Zero-point energy of ³¹P⁷⁹Br from local energies

The ³Σ⁻ state of ³¹P⁷⁹Br, not rotating and with electron spin ignored, is modelled in cm⁻¹ on the whole line by

H = −1.705 d²/dx² + V, V = 26720y² + 100y³ + 2000y⁴, y = 1 − e⁻ˣ < 1.

Here x = 1.5(r − 2.195) for a bond length r in Å, and the reduced mass 22.244 u gives the kinetic coefficient K = 1.705. V was fitted to CCSD(T)/def2-TZVPP energies from 1.98 to 2.52 Å (rms error 0.7 cm⁻¹ about its unrounded minimum) and made to keep a single well outside that range; the rounded numbers define H.

Enclose the lowest eigenvalue E₀, and test the spectroscopic formulas for ³¹P⁷⁹Br against it. All claims are about this model, not about experiment.

Bounds, including any figure marked "at least", are rounded outwards (lower ones down, upper ones up). Slacks and percentages come from the printed numbers.

Expanding, V = 26720(x² − 0.9963x³ + 0.6526x⁴ + …). Perturbation theory then gives levels Y₀₀ + ωₑ(v + ½) − ωₑxₑ(v + ½)², with ωₑ = 2√(1.705·26720) = 426.884528, ωₑxₑ = 1.504044 and Dunham's constant Y₀₀ = 0.047055.

A Morse curve D(y − η)² has levels (2v + 1)√(KD)(1 − η) − K(v + ½)². With D = 26735 and η = −8×10⁻⁶, V minus that curve is about −1.711×10⁻⁶ − 0.4278y − 15y² + 100y³ + 2000y⁴, which is at least −0.035 (lowest at y = 0.053). So

E₀ ≥ √(1.705·26735)·1.000008 − 1.705/4 − 0.035 ≥ 213.042.

For A = d/dx + W(y), H = K A†A + U with U = V − KW² + K(1 − y)dW/dy, so E₀ ≥ min U. A linear W repeats the Morse comparison. A term wy² in W would cancel the 100y³ at w ≈ 0.234, and keeps U bounded below for |w| < √(2000/1.705) = 34.2. Take

W = −0.49813 + 125.22y + 0.23y²,
U ≈ 213.077 − 0.01419y − 14.88y² + 1.79y³ + 2000y⁴.

U has minima 213.0498 at y = −0.061 and 213.0489 at y = 0.061, so E₀ ≥ 213.048. That removes 8.5% of the Morse bound's slack. It is still 0.065 under the best upper bound below, 213.1129577. In an uncertified grid solution the discarded K⟨A†A⟩ accounts for 5.5×10⁻⁵ cm⁻¹, and the rest is the mean of U above the bound.

From above, take φ = exp(−124.8x − 125.3e⁻ˣ). Integrating by parts, 250.6⟨yⁿ⁺¹⟩ = (1 − n)⟨yⁿ⟩ + n⟨yⁿ⁻¹⟩, so ⟨y⟩ = 0.003990, ⟨y²⟩ = 0.003990422985, ⟨y³⟩ = 1.5923×10⁻⁵ and ⟨y⁴⟩ = 4.76433×10⁻⁵. The kinetic energy is 1.705·124.8/2, and

E₀ ≤ ⟨H⟩ ≈ 106.3920000 + 106.6241022 + 0.0015923 + 0.0952867, at most 213.112982.

The local energy Hφ/φ ≈ 213.21 − 48.65y² + 100y³ + 2000y⁴ has variance σ² = 0.028643. Also V ≥ 26800y² − 2, which puts E₁ above 635.4. Temple's inequality, E₀ ≥ ⟨H⟩ − σ²/(E₁ − ⟨H⟩), then lowers ⟨H⟩ by 0.028643/(635.4 − 213.112982) ≈ 0.0000678, to E₀ ≥ 213.112913.

Now multiply φ by a polynomial F(y). Any positive ψ gives Barta's bound E₀ ≥ min Hψ/ψ, which is the factorization with W = −ψ′/ψ; a linear program chooses F for it. Temple's bound uses the F of lowest energy (Ritz's). Each slack is the distance below 213.1129577, relative to the anharmonic shift |E₀ − ωₑ/2| = 0.329.

degree ≤ | Barta | slack | Temple | slack | Ritz (upper) | time
0 | 212.73 | 116% | 213.112913 | 0.014% | 213.112982 | 100 ms
2 | 213.046 | 20% | 213.112913 | 0.014% | 213.112973 | 400 ms
4 | 213.047 | 20% | 213.1129566 | 0.00033% | 213.1129579 | 400 ms
6 | 213.1110 | 0.60% | 213.1129576 | 3.0×10⁻⁵% | 213.1129577 | 700 ms
8 | 213.112907 | 0.015% | 213.1129576 | 3.0×10⁻⁵% | 213.1129577 | 1.3 s

Barta's certificate for degree ≤ 6 is F = 1 − 0.001559y + 0.029055y² − 0.0471y³ − 1.212y⁴ − 0.835y⁵ + 1.07y⁶. Its local energy dips to 213.11115 at y = −0.123, 213.11110 at y = −0.011 and 213.11110 at y = 0.096, while φ has an rms width of 0.063 in y. Sturm's theorem shows that neither F nor (H − 213.111)(Fφ)/φ has a root with y ≤ 1.

No Barta bound in the table passes Temple's for φ alone. For ³¹P⁷⁹Br the best enclosure is 213.1129576 ≤ E₀ ≤ 213.1129577 cm⁻¹. Hence ωₑ/2 = 213.442 is too high by at least 0.32, ωₑ/2 − ωₑxₑ/4 = 213.0663 is too low by at least 0.046 and ωₑ/2 − ωₑxₑ/4 + Y₀₀ = 213.113308 is too high by at least 0.00034.

Gaps and ratios use the printed bounds unless stated. Intermediate decimals and uncertified values are each rounded from full precision. The final lower bound is the table's at degree 6, and the worked certificates are lower rungs.